Cutting a C₂₂H₁₆ cation with four hexagons into fragments: lower bounds in the Hubbard model

The neutral parent is C₂₂H₁₆, with the SMILES c1ccc(-c2ccc3ccc(-c4ccccc4)cc3c2)cc1. Its 22 carbons, numbered in that order, have one π orbital each, and the 25 bonds are 1–2–…–17, 18–19–20, 21–22, 1–22, 4–21, 5–20, 8–19, 11–18 and 12–17. The Hamiltonian is H = −t Σ hᵢⱼ + U Σ nᵢ↑nᵢ↓, where hᵢⱼ = Σσ (c†ᵢσ cⱼσ + h.c.) hops along a bond. Here t = 1 and U = 4, so energies are in units of t.

We bound E₀, the lowest energy of this finite lattice model with 21 π electrons, using interacting pieces of at most six atoms.

Bounds are rounded outwards (lower ones down, upper ones up), unless marked “about”. Gaps and percentages come from the printed numbers.

From above, the best determinant found gives −12.430 and a matrix-product state of bond dimension 300 gives E₀ ≤ −15.434, with a hopping energy of −24.6. For a lower bound, put xᵢ = nᵢ − 1 and qᵢ = xᵢ²/2. Since Σxᵢ = −1, the on-site terms equal 4Σqᵢ − 2, and any multiple μ(Σxᵢ + 1) can be subtracted. If H is cut into pieces, E₀ is at least the sum of their lowest eigenvalues, each taken over all electron numbers N and spins S (Anderson's bound).

Start with the stars (an atom and its neighbours). Each term is shared equally among those of the 22 pieces that contain it. Here μ = −1.2, which leaves a constant of −0.8. Like pieces share a row.

piece | how many | N, S | energy ≥
−0.5(h₁₂ + h₂₃) + (4/3)(q₁ + q₂ + q₃) + 0.4(x₁ + x₂ + x₃) | 6 | 2, 0 | −0.817
−0.5(h₂₃ + h₃₄) + (4/3)(q₂ + q₃) + q₄ + 0.4(x₂ + x₃) + 0.3x₄ | 8 | 2, 0 | −0.853
−0.5(h₃₄ + h₄₅ + h₄,₂₁) + (4/3)(q₃ + q₂₁) + q₄ + q₅ + 0.4(x₃ + x₂₁) + 0.3(x₄ + x₅) | 6 | 3, 1/2 | −1.118
−0.5(h₅,₂₀ + h₁₉,₂₀) + q₅ + q₁₉ + (4/3)q₂₀ + 0.3(x₅ + x₁₉) + 0.4x₂₀ | 2 | 2, 0 | −0.890

So E₀ ≥ −0.8 − 6×0.817 − 8×0.853 − 6×1.118 − 2×0.890 = −21.014. The pieces' ground states disagree: ⟨h₅,₂₀⟩ is 0.96 in {4, 5, 6, 20} but 1.31 in {5, 19, 20} (the symmetry-averaged trial state has 0.93), and ⟨q₃⟩ is 0.123 in {3, 4, 5, 21} but 0.225 in {1, 2, 3} (the trial state has 0.116). Moving a little of a term to the piece where it contributes the higher energy raises the sum.

The next table tunes the shares, then adds a free-electron piece that spans the whole graph (its minimum is −Σ|one-electron levels|), and then lets overlapping pieces trade terms Sᵢ·Sⱼ, xᵢxⱼ and longer hops that cancel in the sum. Each entry has its own tuned μ. A linking piece is a bond that those rings miss, with its neighbours if that makes at most six.

pieces | how many | atoms in each | equal | tuned | free piece | trades | gap/hopping energy | seconds
bonds | 25 | 2 | −32.43 | −32.23 | −25.41 | −25.41 | 41% | 1.9
stars | 22 | 3–4 | −20.69 | −18.97 | −18.97 | −18.82 | 14% | 4.9
connected triples | 34 | 3 | −22.46 | −21.12 | −20.72 | −20.37 | 20% | 5.9
hexagons with linking pieces | 6 | 6 | −18.25 | −17.47 | −17.44 | −17.18 | 7.1% | 17
connected sets of four | 52 | 4 | −22.07 | −18.35 | −18.35 | −17.88 | 9.9% | 25
bonds with all their neighbours | 25 | 4–6 | −20.27 | −17.94 | −17.94 | −17.42 | 8.1% | 37

For the hexagons with linking pieces, the three steps remove 28%, 1% and 9% of the equal shares' gap. Without the free piece, the tuned bonds do worse than simply dropping U, which gives about −29.92.

Here is a whole certificate on the hexagons with linking pieces, with the shares from the column “tuned” rounded. Here μ = −1, which leaves a constant of −1. Copies are images under the symmetries of H. A piece's slack is its mean in the symmetry-averaged trial state less its bound.

piece | copies | N, S | energy ≥ | slack
−(h₁₂ + h₁,₂₂ + h₂₃ + h₂₁,₂₂) − 0.6(h₃₄ + h₄,₂₁) + 4(q₁ + q₂ + q₂₂) + 3.6(q₃ + q₂₁) + 1.1q₄ + x₁ + x₂ + x₂₂ + 0.9(x₃ + x₂₁) + 0.6x₄ | 2 | 6, 0 | −3.267 | 0.093
−0.4(h₃₄ + h₄,₂₁ + h₅,₂₀) − h₄₅ − 0.5h₅₆ + 0.4(q₃ + q₂₁) + 2.9(q₄ + q₅) + 0.6q₆ + 0.3q₂₀ + 0.1(x₃ + x₂₀ + x₂₁) + 0.4x₄ + 0.5x₅ + 0.2x₆ | 2 | 5, 1/2 | −1.771 | 0.355
−0.5(h₅₆ + h₈,₁₉) − 0.6h₅,₂₀ − (h₆₇ + h₇₈ + h₁₉,₂₀) + 1.1q₅ + 3.4q₆ + 4q₇ + 2(q₈ + q₁₉) + 3.7q₂₀ + 0.5(x₅ + x₈ + x₁₉) + 0.8x₆ + x₇ + 0.9x₂₀ | 2 | 6, 0 | −3.223 | 0.596

So E₀ ≥ −1 − 2×3.267 − 2×1.771 − 2×3.223 = −17.522. The slacks of all copies add up to 2.088, which is this certificate's gap, and 57% of that lies in the piece on {5, 6, 7, 8, 19, 20} and its image. The best entry in the table of all the cuts gives −17.18 ≤ E₀ ≤ −15.434.